Flux 0 or π in the Hubbard model with exchange on a chain with triangles, hexagons and four sites per cell

Spin-½ electrons move on an infinite one-dimensional lattice with sites A, B, C and D in each cell. Each cell's bonds, with the far end's cell offset in brackets, are of five types:
  α: A–D, A–D(1)
  β: B–C
  γ: B–D
  δ: C–C(1)
  ζ: D–D(1)
Coordination numbers are 2 for A and B, 3 for C, and 5 for D.

  H = Σ_bonds [−t T_ij + J S_i·S_j] + Σ_sites U d_i,

with T_ij = Σ_σ (c†_iσ c_jσ + h.c.), n_i = n_i↑ + n_i↓, d_i = n_i↑ n_i↓ and S_i the spin at i. Here t = 1, J = −0.4 and U = 5. In a second model t has the opposite sign on C–C(1) and D–D(1), in every cell. Which has the lower ground-state energy per site e, at n = 1/4, 1/2, 1, 5/4 and 3/2 electrons per site?

Bounds are rounded outwards (lower ones down, upper ones up). Gaps come from the printed numbers.

Only the product of signs around a ring matters. The mean diagonal element of the k-th power of the matrix −t_ij sums closed walks of k steps. For k = 2 to 5 it is 3, −1.5, 18 and −22.5 in the first model, and 3, 1.5, 18 and 22.5 in the second, so rings of three sites tell them apart.

Lower bounds come from Anderson's argument. In a symmetry-averaged state equivalent terms have equal means, so one cell of H − μ Σ n_i has the same mean as any cluster operator h with the same total coefficient for each type of term. That mean is at least the lowest level of h over all particle numbers, or the sum of these if several clusters share h. In the second model the symmetries may change signs of c, so within a type a hopping on a reversed bond counts with a minus sign. The coefficients are optimized on the sites A0 B0 D0 D1 (I) and C0 B1 C1 C2 (II), and then on A0 C0 D0 A1 B1 C1 D1 D2, there with T_ij and S_i·S_j allowed on further pairs, in 20 s a point. Sites are named by position, so B1 is site B of cell 1. Upper bounds are from matrix-product states of bond dimension up to 56. The gap between the two is given relative to the energy that the upper bound gains over uncorrelated sites, filled at random so as to minimize just the on-site terms.

For the first model at n = 1, with sites numbered from 1 as listed, the coefficients on four sites, at μ = 2.59, round to
  h on I = −1.22 T_13 − 0.78 T_14 − T_23 − T_34 − 0.43 S_1·S_3 − 0.37 S_1·S_4 − 0.4 S_2·S_3 − 0.4 S_3·S_4 + 5 d_1 + 2.67 d_2 + 4.56 d_3 + 0.44 d_4 − 2.59 n_1 − 1.24 n_2 − 2.16 n_3 − 0.43 n_4.
  h on II = −T_23 − (T_13 + T_34)/2 − 0.4 S_2·S_3 − 0.4(S_1·S_3 + S_3·S_4)/2 + 2.33 d_2 + 0.08(d_1 + d_4)/2 + 4.92 d_3 − 1.35 n_2 − 0.07(n_1 + n_4)/2 − 2.52 n_3.
With 0, 1, 2, … electrons the lowest levels are about 0.00, −4.19, −7.11, −8.290, −8.292, −8.09, −6.57, −4.04, −0.17 on I; 0.00, −3.21, −4.76, −4.905, −4.934, −4.935, −4.87, −3.60, −0.55 on II. The proved minima give e ≥ [−8.2918 − 4.9353 + 2.59 × 4]/4 ≥ −0.717. A separate certificate, not shown, has less rounded coefficients, and its own minima over all particle numbers give −0.716.

For the second, the coefficients on four sites, at μ = 2.41, round to
  h on I = −1.22 T_13 − 0.78 T_14 − T_23 + T_34 − 0.43 S_1·S_3 − 0.37 S_1·S_4 − 0.4 S_2·S_3 − 0.4 S_3·S_4 + 5 d_1 + 2.67 d_2 + 4.56 d_3 + 0.44 d_4 − 2.41 n_1 − 1.43 n_2 − 2.39 n_3 − 0.02 n_4.
  h on II = −T_23 + (T_13 + T_34)/2 − 0.4 S_2·S_3 − 0.4(S_1·S_3 + S_3·S_4)/2 + 2.33 d_2 + 0.08(d_1 + d_4)/2 + 4.92 d_3 − 0.98 n_2 − 0.01(n_1 + n_4)/2 − 2.4 n_3.
The levels are about 0.00, −3.86, −6.40, −7.91, −8.119, −8.124, −6.94, −4.02, 0.17 on I; 0.00, −3.05, −4.32, −4.385, −4.384, −4.355, −4.21, −2.66, 0.55 on II. The proved minima give e ≥ [−8.1239 − 4.3853 + 2.41 × 4]/4 ≥ −0.718. A separate certificate with less rounded coefficients gives −0.716.

The table's other lower bounds, including all those on 8 sites, come from separate certificates that are not shown. Unless stated otherwise, what follows uses the better lower bound in each row.
n | model | lower bound, 4 sites | lower bound, 8 sites | upper bound | uncorrelated sites | gap
1/4 | first | −0.804 | −0.745 | −0.652 | 0 | 14%
1/4 | second | −0.650 | −0.616 | −0.542 | 0 | 14%
1/2 | first | −1.271 | −1.062 | −0.917 | 0 | 16%
1/2 | second | −1.013 | −0.927 | −0.817 | 0 | 13%
1 | first | −0.716 | −0.649 | −0.487 | 0 | 33%
1 | second | −0.716 | −0.649 | −0.487 | 0 | 33%
5/4 | first | 0.155 | 0.267 | 0.430 | 1.250 | 20%
5/4 | second | 0.052 | 0.213 | 0.379 | 1.250 | 19%
3/2 | first | 1.487 | 1.573 | 1.683 | 2.500 | 13%
3/2 | second | 1.229 | 1.438 | 1.583 | 2.500 | 16%

The second energy minus the first lies, at
  n = 1/4: between −0.616 + 0.652 = 0.036 and −0.542 + 0.745 = 0.203, so the first model is lower.
  n = 1/2: between −0.927 + 0.917 = −0.01 and −0.817 + 1.062 = 0.245, so these bounds do not decide. The trial energies differ by 0.1.
  n = 1: between −0.649 + 0.487 = −0.162 and −0.487 + 0.649 = 0.162, so these bounds do not decide. The energies are in fact equal: up to signs of c the second model reverses every t, and so does particle–hole conjugation.
  n = 5/4: between 0.213 − 0.430 = −0.217 and 0.379 − 0.267 = 0.112, so these bounds do not decide. The trial energies differ by −0.051.
  n = 3/2: between 1.438 − 1.683 = −0.245 and 1.583 − 1.573 = 0.01, so these bounds do not decide. The trial energies differ by −0.1.
The 4-site bounds already decide n = 1/4.